H₂⁺ in a hard spheroid

Let r₁ and r₂ be the distances from z = −0.25 and z = 0.25 on the axis. An electron is kept to r₁ + r₂ < 2.5, with ψ = 0 on the boundary and H = −½∇² − 1/r₁ − 1/r₂, in atomic units. Enclose E, the lowest level with L_z = 2, in the 3D continuum.

Bounds are rounded outwards (lower ones down, upper ones up), as are the least and greatest ratios before they are added. Gaps come from the printed numbers.

Removing the wall and merging the charges gives E ≥ −2/9.

With ξ, η = (r₁ ± r₂)/0.5 and ψ = (x + iy)² f(ξ)g(η), 2r₁r₂(H − ε)ψ/ψ = α(ξ) + β(η), where
  αf = (1 − ξ²)f″ − 6ξf′ − (0.125εξ² + ξ)f,
  βg = (η² − 1)g″ + 6ηg′ + 0.125εη²g.
For positive f and g that vanish at the wall, min α + min β ≥ 0 proves E ≥ ε, and max α + max β ≤ 0 proves E ≤ ε, since (H − ε)ψ/ψ then has one sign (Barta). Put ξ = 1 + 4t in f and η = 1 − 2t in g, with derivatives in t from now on. When a quotient's numerator and denominator are expanded in t^j(1 − t)^(n − j), it is a weighted mean of the ratios of their coefficients.

At ε = 8.2:
  αf = −(½t + t²)f″ − (1.5 + 6t)f′ − (2.025 + 12.2t + 16.4t²)f, and a finite α needs f″(1) = −5f′(1),
  f = (1 − t)(30 − 13t − 19t² + 6t³ + 7t⁴ − 3t⁵) = 30 − 43t − 6t² + 25t³ + t⁴ − 10t⁵ + 3t⁶,
  α = (3.75 + 6.825t − 51.925t² + 63.85t³ − 5.775t⁴ + 20.275t⁵ − 78.2t⁶ + 49.2t⁷)/(30 − 13t − 19t² + 6t³ + 7t⁴ − 3t⁵),
  with ratios 3.75/30 ≈ 0.125, 33.075/197 ≈ 0.168, 67.775/533 ≈ 0.127, 37.85/766 ≈ 0.049, −1.875/631 ≈ −0.003, 47.925/299 ≈ 0.160, 8/76 ≈ 0.105, 8/8 ≈ 1.000.
  βg = −(t − t²)g″ − (3 − 6t)g′ + (1.025 − 4.1t + 4.1t²)g,
  g = 3 + t − t²,
  β = (0.075 + 2.725t − 6.825t² + 8.2t³ − 4.1t⁴)/(3 + t − t²),
  with ratios 0.075/3 ≈ 0.025, 3.025/13 ≈ 0.233, 1.8/20 ≈ 0.090, 3.025/13 ≈ 0.233, 0.075/3 ≈ 0.025.
Since −0.01 + 0.02 > 0, E ≥ 8.2.

At ε = 8.6:
  αf = −(½t + t²)f″ − (1.5 + 6t)f′ − (2.075 + 12.6t + 17.2t²)f,
  f = (1 − t)(27 − 3t − 32t² + 15t³ + 3t⁴ − 2t⁵) = 27 − 30t − 29t² + 47t³ − 12t⁴ − 5t⁵ + 2t⁶,
  α = (−11.025 + 7.025t + 34.3t² − 165.825t³ + 285.175t⁴ − 159.65t⁵ − 26.4t⁶ + 34.4t⁷)/(27 − 3t − 32t² + 15t³ + 3t⁴ − 2t⁵),
  with ratios −11.025/27 ≈ −0.4083, −70.15/186 ≈ −0.3772, −155.075/517 ≈ −0.3000, −274.825/755 ≈ −0.3640, −280.5/628 ≈ −0.4467, −82.225/299 ≈ −0.2750, −17/76 ≈ −0.2237, −2/8 ≈ −0.2500.
  βg = −(t − t²)g″ − (3 − 6t)g′ + (1.075 − 4.3t + 4.3t²)g,
  g = 7 + 2t − 2t²,
  β = (1.525 + 0.05t − 8.65t² + 17.2t³ − 8.6t⁴)/(7 + 2t − 2t²),
  with ratios 1.525/7 ≈ 0.2179, 6.15/30 ≈ 0.2050, 0.65/46 ≈ 0.0141, 6.15/30 ≈ 0.2050, 1.525/7 ≈ 0.2179.
Since −0.223 + 0.218 < 0, E ≤ 8.6.

Polynomials fitted to flatten α and β do better, and are checked exactly. Numerical solutions guide the fits and each ε. The ranges are taken at ε ≈ E, and gaps are relative to the rise 8.65 above the free level for charge 2. Degree 3 gave no enclosure.
degree | range of α | range of β | lower | upper | relative gap | seconds
2 | 13 | 0.021 | 7 | 20 | 1.5 | 0.1
4 | 0.61 | 1.4e-4 | 8.16 | 8.77 | 0.071 | 0.2
6 | 0.014 | 5.7e-7 | 8.421 | 8.435 | 0.0016 | 0.1
8 | 2.8e-4 | 1.4e-9 | 8.42738 | 8.42764 | 3.0e-5 | 0.2
11 | 3.5e-6 | 2.5e-12 | 8.4275063 | 8.4275095 | 3.7e-7 | 0.2
15 | 3.3e-8 | 3.0e-16 | 8.427507852 | 8.427507883 | 3.6e-9 | 0.2
α and β approach the separation constants −0.1484 and 0.1484 (uncertified).

Scaling the wall and both foci together:
focus's z | lower | upper
0.175 | 18.789828 | 18.789829
0.225 | 10.725732 | 10.725733
0.25 | 8.427507 | 8.427508
0.35 | 3.765824 | 3.765825